Vibrational levels v = 0 to 5 of ¹²C¹⁵N

The ²Σ⁺ state of ¹²C¹⁵N, not rotating and with electron spin ignored, is modelled in cm⁻¹ on the whole line by

H = −13.38 d²/dx² + V, V = 76800y² + 1000y³ + 1000y⁵ + 4000y⁶, y = 1 − e⁻ˣ < 1.

Here x = 2.3(r − 1.178) for a bond length r in Å, and the reduced mass 6.6667 u gives the kinetic coefficient K = 13.38. V was fitted to CCSD(T)/def2-TZVPP energies from 0.99 to 1.45 Å (rms error 4 cm⁻¹ about its unrounded minimum) and made to keep a single well outside that range; the rounded numbers define H.

Enclose the eigenvalues E₀ < … < E₅. Could a single Morse curve have these 6 levels? All claims are about this model, not about experiment.

Bounds, including derived ones and any figure marked "at least", are rounded outwards (lower ones down, upper ones up). Unless stated otherwise, widths and differences come from the printed numbers.

A lower bound on E₅ from a trial function needs one on E₆ first. The Morse curve M = 76800(y + 0.001)² − 23 lies under V, since V − M ≈ 22.92 − 153.6y + 1000y³ + 1000y⁵ + 4000y⁶ is never negative for y ≤ 1 (Sturm's theorem). Its levels, 2029.424(v + ½) − 13.38(v + ½)² − 23, are lower bounds by the min–max principle: E₀ ≥ 988.3, E₁ ≥ 2991.0, E₂ ≥ 4966.9, E₃ ≥ 6916.0, E₄ ≥ 8838.4, E₅ ≥ 10734.0 and E₆ ≥ 12602.9.

As trial functions take φ_v = exp(−(75.346 − v)x − 75.8e⁻ˣ) L_v^(150.692 − 2v)(151.6e⁻ˣ), with L a Laguerre polynomial. They are the eigenfunctions of a Morse curve close to 76877(y + 0.000607)², and their mean energies ε and variances σ² are rational. Kato's inequalities, ε − σ²/(β − ε) ≤ E_v ≤ ε + σ²/(ε − α) for E_(v−1) ≤ α < ε < β ≤ E_(v+1), pass each level's best bound so far to its neighbour. Going down, the first step is 10758.1379 − 202.95/(12602.9 − 10758.1379) for E₅. Going up from E₀ ≤ 1010.429, the first step is 3011.6749 + 80.33/2001.2459 for E₁.

v | ε | σ² | lower | upper
0 | 1010.4290 | 37.45 | 1010.410 | 1010.429
1 | 3011.6749 | 80.33 | 3011.634 | 3011.716
2 | 4986.9203 | 76.96 | 4986.880 | 4986.960
3 | 6936.3169 | 65.20 | 6936.283 | 6936.351
4 | 8860.0099 | 89.51 | 8859.962 | 8860.057
5 | 10758.1379 | 202.95 | 10758.027 | 10758.245

Lehmann's method uses all functions at once: if (H − λ)(H − 12602.9) is negative on a j-dimensional space, at least j levels lie between λ and 12602.9, and as at most 6 lie below that, E_(6−j) > λ. Take exp(−(70.346 + k)x − 75.8e⁻ˣ) for k = 0, …, N − 1, which span φ₀ to φ₅ at N = 6. With Ritz values from above, the widths, in parts per million of the fundamental (2001 cm⁻¹), are as follows. The first row is the table above, and the others are taken before rounding. Only the first row's time includes optimizing the exponents.

functions | E₀ | E₁ | E₂ | E₃ | E₄ | E₅ | time
one each | 9.5 | 41 | 40 | 34 | 47 | 110 | 600 ms
N = 6 | <0.001 | 0.012 | 0.28 | 3.3 | 9.6 | 47 | 8 ms
N = 10 | <0.001 | <0.001 | <0.001 | <0.001 | 0.015 | 0.70 | 10 ms
N = 14 | <0.001 | <0.001 | <0.001 | <0.001 | <0.001 | <0.001 | 20 ms

For v = 2 and 3, ε is provably below E_v (by up to 0.0050), so the mean alone would have been a false upper bound. The best of these enclosures for ¹²C¹⁵N, rounded outwards, are:

v | E_v | E_v − 2E_(v−1) + E_(v−2)
0 | [1010.4109, 1010.4110] | –
1 | [3011.6726, 3011.6727] | –
2 | [4986.9253, 4986.9254] | [−26.0092, −26.0088]
3 | [6936.3188, 6936.3189] | [−25.8594, −25.8590]
4 | [8859.9959, 8859.9960] | [−25.7166, −25.7162]
5 | [10758.0919, 10758.0920] | [−25.5813, −25.5809]

A Morse spectrum has equal second differences, so these levels are not one. Extrapolating it from the lowest three gives 10E₂ − 15E₁ + 6E₀ for v = 5. That lies in [10756.6279, 10756.6310], and is too low by at least 1.4 cm⁻¹.

Gaps and ratios use the printed bounds unless stated. Intermediate decimals and uncertified values are each rounded from full precision.